The hyperfine ground state of an organic radical with 18 nuclei

A spin 1/2, S₁, has H = Σ A S₁·I (model values, MHz) with 1 × ¹⁴N (I = 1, A = 60), 3 × ²H (I = 1, A = 20), 3 × ¹⁹F (I = 1/2, A = 10), 4 × ¹⁹F (I = 1/2, A = −4), 1 × ¹H (I = 1/2, A = −6), 3 × ¹⁹F (I = 1/2, A = −15) and 3 × ¹⁹F (I = 1/2, A = −50). Bound the lowest energy E₀.

Bounds are rounded outwards (lower ones down, upper ones up), term by term in the sums for δ. Errors come from the printed bounds.

E₀ is at least the sum of the minima of H's parts, and for spins a ≤ b a dot product lies between −a(b+1) and ab. Nucleus by nucleus, E₀ ≥ −60×(1/2)×(1 + 1) − 3×20×(1/2)×(1 + 1) − 3×10×(1/2)×(1/2 + 1) − 4×4×(1/2)×(1/2) − 6×(1/2)×(1/2) − 3×15×(1/2)×(1/2) − 3×50×(1/2)×(1/2) = −196.75.

Call the groups' total spins S₂ to S₈. A star of bonds has no sign problem, so by Perron–Frobenius the ground state has each at its largest size, K = 1 for S₂, 3×1 = 3 for S₃, 3×1/2 = 3/2 for S₄, 4×1/2 = 2 for S₅, 1/2 for S₆, 3×1/2 = 3/2 for S₇ and 3×1/2 = 3/2 for S₈. Lieb–Mattis gives its total spin, S = |1 + 3 + 3/2 − 2 − 1/2 − 3/2 − 3/2 − 1/2| = 1/2. The collinear state gives E₀ ≤ −(1/2)×(60×1 + 20×3 + 10×3/2 + 4×2 + 6×1/2 + 15×3/2 + 50×3/2) = −121.75, and group by group E₀ ≥ −60×(1/2)×(1 + 1) − 20×(1/2)×(3 + 1) − 10×(1/2)×(3/2 + 1) − 4×(1/2)×2 − 6×(1/2)×(1/2) − 15×(1/2)×(3/2) − 50×(1/2)×(3/2) = −166.75.

Slice the couplings into nested layers, each with one coupling to a sum of spins S(…):
  40 S₁·S₂ ≥ −40×(1/2)×(1 + 1) = −40
  10 S₁·S(2,3) ≥ −10×(1/2)×(4 + 1) = −25
  10 S₁·S(2,3,4) ≥ −10×(1/2)×(11/2 + 1) = −32.5
  −4 S₁·S₅ ≥ −4×(1/2)×2 = −4
  −6 S₁·S₆ ≥ −6×(1/2)×(1/2) = −1.5
  −15 S₁·S₇ ≥ −15×(1/2)×(3/2) = −11.25
  −50 S₁·S₈ ≥ −50×(1/2)×(3/2) = −37.5
So E₀ ≥ −151.75.

The negative couplings give at least −54.25, and the positive ones can be treated better. For spin 1/2 and A > 0 the ground state has every group up and the central spin down, mixed with single flip-flops. Its energy is −ΣAK/2 − δ, where the secular equation reads δ = Σ A²K/(2ΣAK + 2δ − A). Here 2ΣAK = 270 and A²K = 60²×1 = 3600, 20²×3 = 1200, 10²×3/2 = 150. The right side falls with δ, so upper and lower bounds alternate, starting from half the largest A:
  δ ≤ 30 gives δ ≥ 3600/270 + 1200/310 + 150/320 ≥ 13.33 + 3.87 + 0.46 = 17.66
  δ ≥ 17.66 gives δ ≤ 3600/245.32 + 1200/285.32 + 150/295.32 ≤ 14.68 + 4.21 + 0.51 = 19.4
  δ ≤ 19.4 gives δ ≥ 3600/248.8 + 1200/288.8 + 150/298.8 ≥ 14.469 + 4.155 + 0.502 = 19.126
  δ ≥ 19.126 gives δ ≤ 3600/248.252 + 1200/288.252 + 150/298.252 ≤ 14.502 + 4.164 + 0.503 = 19.169
So E₀ ≥ −54.25 − (270/4 + 19.169) = −140.919.

From above, couple spins of sizes a and b to c (a ⊗ b → c), step by step. In a coupled state Sᵢ acts as gᵢS(X) (projection theorem), with g = 1 at first. Joining X to Y adds the energy G times the product S(X)·S(Y), where G = Σ A gᵢgⱼ over the bonds between them:
  Align S(1,7,8) to 7/2: g = 1/7 for spin 1/2 and 3/7 for spin 3/2, inner bonds −15×0.75 − 50×0.75 = −48.75.
  Align S(3,4) to 9/2: g = 1/3 for spin 3/2 and 2/3 for spin 3.
  Align S(5,6) to 5/2: g = 1/5 for spin 1/2 and 4/5 for spin 2.
  S(1,7,8) with S₂, 7/2 ⊗ 1 → 5/2: product (8.75 − 15.75 − 2)/2 = −4.5, G = 60×(1/7) = 60/7, energy −270/7; g scales by (15.75 − 4.5)/8.75 = 9/7 and −2/7.
  S(1,2,7,8) with S(3,4), 5/2 ⊗ 9/2 → 2: product (6 − 8.75 − 24.75)/2 = −13.75, G = 20×(9/49)×(2/3) + 10×(9/49)×(1/3) = 150/49, energy −4125/98; g scales by (8.75 − 13.75)/6 = −5/6 and 11/6.
  S(1,2,3,4,7,8) with S(5,6), 2 ⊗ 5/2 → 1/2: product (0.75 − 6 − 8.75)/2 = −7, G = −4×(−15/98)×(4/5) − 6×(−15/98)×(1/5) = 33/49, energy −33/7.
So E₀ ≤ −48.75 − 270/7 − 4125/98 − 33/7 < −134.12, with S = 1/2.

Diagonalizing 3091 states certifies −137.85 ≤ E₀ ≤ −137.84 MHz. Measured from the upper end, and relative to the 16.09 that it gains below the collinear state, the errors are 366% for nuclei, 180% for groups, 86% for layers, 19% for δ and 23% for the coupled state. At total Sᶻ = 1/2, ⟨Sᶻ⟩ ≈ 0.137 for S₁, −0.285 for S₂, −0.933 for S₃, −0.482 for S₄, 0.917 for S₅, 0.199 for S₆, 0.498 for S₇ and 0.449 for S₈.